One electron on the bare nuclei of C₄H₇N (SMILES CC#CNC)

The 12 nuclei of C₄H₇N are fixed by this idealized Z-matrix, in bohr and degrees:
C1
C2 C1 2.75
C3 C2 2.25 C1 180
N4 C3 2.75 C2 180
C5 N4 2.75 C3 115
H6 C1 2.05 C2 111 C5 110
H7 C1 2.05 C2 111 H6 −120
H8 C1 2.05 C2 111 H6 120
H9 N4 1.9 C3 113 C5 −130
H10 C5 2.05 N4 110 C3 175
H11 C5 2.05 N4 111 C3 −65
H12 C5 2.05 N4 111 C3 55
One nonrelativistic electron in ℝ³ has H = −½Δ − Σ Zᵢ/rᵢ in atomic units. We enclose the deepest levels of this ion, C₄H₇N³⁷⁺.

Bounds are rounded outwards (lower ones down, upper ones up). Percentages come from the printed numbers.

Near a nucleus Z, the other 11 attract by Φ + U₁ + U₂ + …, where the multipole Uₗ has the angular mean square (Mₗrˡ)²/(2l+1), so M₁ is the field. Its 1s level should be near e = −Z²/2 − Φ. Distances are shown rounded, but all sums use them unrounded.
C1: Φ = 6/2.75 + 6/5 + 7/7.75 + 6/9.25 + 3×1/2.05 + 1/8.67 + 1/11.2 + 1/9.35 + 1/9.13 ≈ 6.818, so e ≈ −24.818. The fields, 0.79 from C2, 0.24 from C3, 0.24 from H6, 0.24 from H7 and 7 more, combine to M₁ = 1.00; M₂ = 0.255 and M₃ = 0.219.
C2: Φ = 6/2.75 + 6/2.25 + 7/5 + 6/6.65 + 3×1/3.98 + 1/6.003 + 1/8.52 + 1/6.94 + 1/6.75 ≈ 8.482, so e ≈ −26.482. The fields, 1.2 from C3, 0.79 from C1, 0.28 from N4, 0.14 from C5 and 7 more, combine to M₁ = 0.710; M₂ = 0.927 and M₃ = 0.139.
C3: Φ = 6/5 + 6/2.25 + 7/2.75 + 6/4.64 + 3×1/6.05 + 1/3.91 + 1/6.39 + 1/5.24 + 1/5.10 ≈ 9.002, so e ≈ −27.002. The fields, 1.2 from C2, 0.93 from N4, 0.28 from C5, 0.24 from C1 and 7 more, combine to M₁ = 0.287; M₂ = 0.975 and M₃ = 0.119.
N4: Φ = 6/7.75 + 6/5 + 2×6/2.75 + 3×1/8.70 + 1/1.9 + 1/3.95 + 2×1/3.98 ≈ 7.965, so e ≈ −32.465. The fields, 0.79 from C3, 0.79 from C5, 0.28 from H9, 0.24 from C2 and 7 more, combine to M₁ = 0.984; M₂ = 0.375 and M₃ = 0.240.
C5: Φ = 6/9.25 + 6/6.65 + 6/4.64 + 7/2.75 + 1/10.3 + 1/9.67 + 1/10.4 + 1/3.88 + 3×1/2.05 ≈ 7.407, so e ≈ −25.407. The fields, 0.93 from N4, 0.28 from C3, 0.24 from H10, 0.24 from H11 and 7 more, combine to M₁ = 1.17; M₂ = 0.290 and M₃ = 0.226.

Cutting space into disjoint balls and their exterior, with Neumann conditions, lowers every level. For a nucleus alone in a ball of radius d, the slopes of hydrogen's regular s and p solutions at Zd give floors, in units of Z²: N (d = 0.8) has its first two levels above −0.503×49 and −0.181×49; C (d = 0.9) has its first two levels above −0.504×36 and −0.183×36; H (d = 0.6) has no level under −2.557. In C3's ball the others attract by at most Σ Z/(distance − 0.9) ≈ 6/4.1 + 6/1.35 + 7/1.85 + 6/3.74 + 3×1/5.15 + 1/3.01 + 1/5.49 + 1/4.34 + 1/4.20, which rounds up to 12.9. The exterior's potential is harmonic, so it is lowest on some ball's surface. For each ball, here are that attraction, the floors under its first two levels, and the floor under the potential on its surface.
ball | others | first | second | surface
C1 | 9.6 | −27.8 | −16.2 | −16.3
C2 | 12.1 | −30.3 | −18.7 | −18.8
C3 | 12.9 | −31.1 | −19.5 | −19.6
N4 | 10.7 | −35.4 | −19.6 | −19.5
C5 | 10.5 | −28.7 | −17.1 | −17.2
H9 (the worst H) | 12.0 | −14.6 | – | −13.7
So at most 5 levels lie under ρ = −19.6, set by C3's surface, and the ground energy is at least −35.4, against −722 for the united atom.

With that count, Temple's lower bound lies about σ²/(−19.6 − e) under the energy of a trial function with variance σ². A plain 1s has σ² ≈ M₁²/Z² + 9M₂²/2Z⁴ + 45M₃²/Z⁶. The factor 1 + Σ Uₗ(1/(lZ²) + r/((l+1)Z)), over l ≤ L, cancels those multipoles and gains about 9M₁²/4Z⁴ + 15M₂²/2Z⁶ + 525M₃²/8Z⁸.
C1: σ² ≈ 1.00²/36 + 0.255²/288 + 0.219²/1037 ≈ 0.028, and with every remainder bounded it is at most 0.029, costing 0.029/5.22 = 0.0056. Polarizing gains 0.0017 + 1.0×10⁻⁵ + 1.9×10⁻⁶, and leaves σ² ≤ 0.00045, 0.00011, 4.4×10⁻⁵ for L = 1, 2, 3.
C2: σ² ≈ 0.710²/36 + 0.927²/288 + 0.139²/1037 ≈ 0.017, and with every remainder bounded it is at most 0.018, costing 0.018/6.88 = 0.0026. Polarizing gains 0.00088 + 0.00014 + 7.5×10⁻⁷, and leaves σ² ≤ 0.0034, 9.3×10⁻⁵, 5.4×10⁻⁵ for L = 1, 2, 3.
C3: σ² ≈ 0.287²/36 + 0.975²/288 + 0.119²/1037 ≈ 0.0056, and with every remainder bounded it is at most 0.0058, costing 0.0058/7.40 = 0.00078. Polarizing gains 0.00014 + 0.00015 + 5.5×10⁻⁷, and leaves σ² ≤ 0.0035, 5.5×10⁻⁵, 3.4×10⁻⁵ for L = 1, 2, 3.
N4: σ² ≈ 0.984²/49 + 0.375²/534 + 0.240²/2614 ≈ 0.020, and with every remainder bounded it is at most 0.021, costing 0.021/12.9 = 0.0016. Polarizing gains 0.00091 + 9.0×10⁻⁶ + 6.6×10⁻⁷, and leaves σ² ≤ 0.00030, 3.6×10⁻⁵, 8.6×10⁻⁶ for L = 1, 2, 3.
C5: σ² ≈ 1.17²/36 + 0.290²/288 + 0.226²/1037 ≈ 0.038, and with every remainder bounded it is at most 0.039, costing 0.039/5.81 = 0.0067. Polarizing gains 0.0024 + 1.4×10⁻⁵ + 2.0×10⁻⁶, and leaves σ² ≤ 0.00060, 0.00014, 7.1×10⁻⁵ for L = 1, 2, 3.

Lehmann's method treats the 5 functions together: if (H−λ)(H−ρ) is negative on the span of m of them, m levels lie between λ and ρ. Terms between sites are bounded by Cauchy–Schwarz. This and Ritz's upper bounds take 0.6 s of interval arithmetic. The table has each level's enclosure without polarization, its widths before rounding as L grows, and the best enclosure.
level | near | L=0 | widths at L=1, 2, 3 | best | width/Φ
1 | N4 | [−32.4668, −32.4651] | 2×10⁻⁵, 3×10⁻⁶, 6×10⁻⁷ | [−32.4660551, −32.4660544] | 9×10⁻⁶%
2 | C3 | [−27.00231, −27.00151] | 0.0005, 2×10⁻⁵, 1×10⁻⁵ | [−27.00183, −27.00181] | 0.0002%
3 | C2 | [−26.4844, −26.4818] | 0.0005, 3×10⁻⁵, 2×10⁻⁵ | [−26.48287, −26.48284] | 0.0004%
4 | C5 | [−25.4140, −25.4072] | 0.0001, 2×10⁻⁵, 1×10⁻⁵ | [−25.40972, −25.40970] | 0.0003%
5 | C1 | [−24.8236, −24.8180] | 9×10⁻⁵, 2×10⁻⁵, 9×10⁻⁶ | [−24.819873, −24.819864] | 0.0001%

The C levels spread over at least 2.18, from C3 up to C1. To more digits C5's e is in [−25.4072982, −25.4072981], so level 4 lies between 0.00240 and 0.00243 below it. The balls' −35.4 was 9.0% too low.